Heat-bath dynamics of an Ising chain with second-neighbour coupling

Each site of an infinite chain has a spin + or −. A configuration's weight has a factor 1/2 for each pair of equal neighbours and 2 for each equal pair at distance 2. At rate 1 each site is redrawn given all the others. Bound the generator's gap Δ in equilibrium.

All bounds are rounded outwards (lower ones down, upper ones up). The percentage width comes from the printed bounds, as does the factor after “at least”, which is rounded down.

Minus the generator is H = Σhᵢ, with projectors hᵢ = 1 − (conditional average over site i). In each context, with a dot for that site, the odds of +:− are
1:1 in ++·++ ++·−− +−·+− −+·−+ −−·++ −−·−−
1:4 in ++·+− −+·++ −+·−− −−·+−
4:1 in ++·−+ +−·++ +−·−− −−·−+
16:1 in +−·−+
1:16 in −+·+−

Path coupling gives Δ ≥ κ if a one-site difference between two copies always heals faster, by κ, than it spreads. It spreads to a neighbour at the difference of that neighbour's two flip rates. The worst contexts, one for each net rate:
context | healing rate | spreading rates at offsets −2,−1,1,2 | net
+−+−·−+−+ | 1 | 12/85, 12/85, 12/85, 12/85 | 37/85
++−+·+−+− | 1 | 3/10, 12/85, 12/85, 12/85 | 47/170
++++·+−+− | 1 | 3/10, 3/10, 12/85, 12/85 | 2/17
++++·+++− | 1 | 3/10, 3/10, 3/10, 12/85 | −7/170
++++·++++ | 1 | 3/10, 3/10, 3/10, 3/10 | −1/5
So it fails.

H² is H plus anticommutators, and only nearby ones can be negative. They obey {hᵢ,hⱼ} ≥ −c(hᵢ + hⱼ), with c the largest canonical correlation below 1 between the two sites, given the rest. The leading cases at each distance, one for each nonzero value:
context | joint weights | c²
++··++ | [[4,4], [4,1]] | 12²/(8·5·8·5) = 9/100
++··−+ | [[4,1], [16,1]] | 12²/(5·17·20·2) = 18/425
+−··+− | [[4,64], [1,4]] | 48²/(68·5·5·68) = 0.0199
++·+·++ | [[1,1], [1,4]] | 3²/(2·5·2·5) = 9/100
++·+·+− | [[1,4], [1,16]] | 12²/(5·17·2·20) = 18/425
+−·−·−+ | [[64,4], [4,1]] | 48²/(68·5·68·5) = 0.0199
So c ≤ 0.3 and 0.3 at distances 1 and 2: H² ≥ (1 − 2Σc)H has coefficient −1/5 and fails.

The transfer matrix on ++, +−, −+, −− is [[2,2,0,0], [0,0,4,1], [1,4,0,0], [0,0,2,2]]/2. From (2x² + 2x − 3)(2x² − 6x + 3) = 0 its top eigenvalue is (3 + √3)/2, with left vector (1, 2.732, 2.732, 1) and right (1, 1.366, 1.366, 1). Unrounded, these give P(+++) = 0.045, P(++−) = 0.061, P(+−+) = 0.333, P(+−−) = 0.061, P(−++) = 0.061, P(−+−) = 0.333, P(−−+) = 0.061, P(−−−) = 0.045.

Upper bounds. A test function Σₓe^(ikx)uₓ gives Δ ≤ f/S, its Dirichlet form over its variance, per site. Below, [w] is 1 where the string w occurs and 0 elsewhere. For u = spin at k = π, f sums probability × rate × |change|² over one direction of each move that contributes: ++(−→+)++ 0.00798 × 1/2 × 4; ++(−→+)+− 0.0436 × 1/5 × 4; ++(−→+)−+ 0.00545 × 4/5 × 4; ++(−→+)−− 0.00399 × 1/2 × 4; −+(−→+)++ 0.0436 × 1/5 × 4; −+(−→+)+− 0.238 × 1/17 × 4; −+(−→+)−+ 0.0298 × 1/2 × 4; −+(−→+)−− 0.0218 × 1/5 × 4; +−(−→+)++ 0.00545 × 4/5 × 4; +−(−→+)+− 0.0298 × 1/2 × 4; +−(−→+)−+ 0.0149 × 16/17 × 4; +−(−→+)−− 0.0109 × 4/5 × 4; −−(−→+)++ 0.00399 × 1/2 × 4; −−(−→+)+− 0.0218 × 1/5 × 4; −−(−→+)−+ 0.0109 × 4/5 × 4; −−(−→+)−− 0.00798 × 1/2 × 4. S is the Fourier sum of the covariances at all distances, and both come from unrounded values. The best few distinct bounds from each length of string, with k the best multiple of π/2 or π/3 for each u:
u | mean | covariance at distance 0, 1, … | k | S | f | Δ ≤
spin | 0 | 1.00, −0.577, 0.512 | π | 6.46 | 0.488 | 0.0756
[++] | 0.106 | 0.0945, 0.0335, 0.00771 | 0 | 0.188 | 0.193 | 1.03
[+−] | 0.394 | 0.239, −0.156, 0.126 | π | 1.64 | 0.173 | 0.106
[++−] | 0.0610 | 0.0573, −0.00372, −0.00372 | 0 | 0.0424 | 0.0565 | 1.34
[+−+] | 0.333 | 0.222, −0.111, 0.127 | π | 1.471 | 0.1474 | 0.101
[+−+−] | 0.282 | 0.202, −0.0794, 0.122, −0.0794 | π | 1.32 | 0.185 | 0.141
Optimizing u on 3, 4, 5, 7, 9 sites (4, 8, 16, 64, 256 parameters, 0.4 s) gives Δ ≤ 0.0751, 0.0745, 0.0741, 0.0739, 0.0739 at k = π.

Lower bounds. Let εₘ be the least nonzero level of m consecutive terms with the worst fixed boundary. Terms more than 2 apart commute, so their products are ≥ 0, and ‖h‖ ≤ 1. Squaring the block and adding its translates, as Knabe did, then gives Δ ≥ (mεₘ − 2²)/(m − 2), which no length below makes positive. A semidefinite program also finds a γ for which H² − γH splits into positive m-term pieces and positive distant products, so Δ ≥ γ.
m | largest matrix | εₘ ≥ | that boundary | unknowns in the program | γ | seconds
3 | 8 | 2/5 | ++…−− | 96 | 0.00413 | 0.06
4 | 16 | 0.3059 | ++…++ | 448 | 0.0459 | 0.1
5 | 32 | 0.2361 | ++…−− | 1920 | 0.0592 | 2
6 | 64 | 0.1988 | ++…++ | 7936 | 0.0681 | 78
7 | 128 | 0.1721 | ++…−− | – | not run | 0.1
8 | 256 | 0.1541 | ++…++ | – | not run | 0.8

So 0.0681 ≤ Δ ≤ 0.0739, a width of 7.8% of the upper bound. The level ε₈ exceeds Δ by a factor of at least 2.0.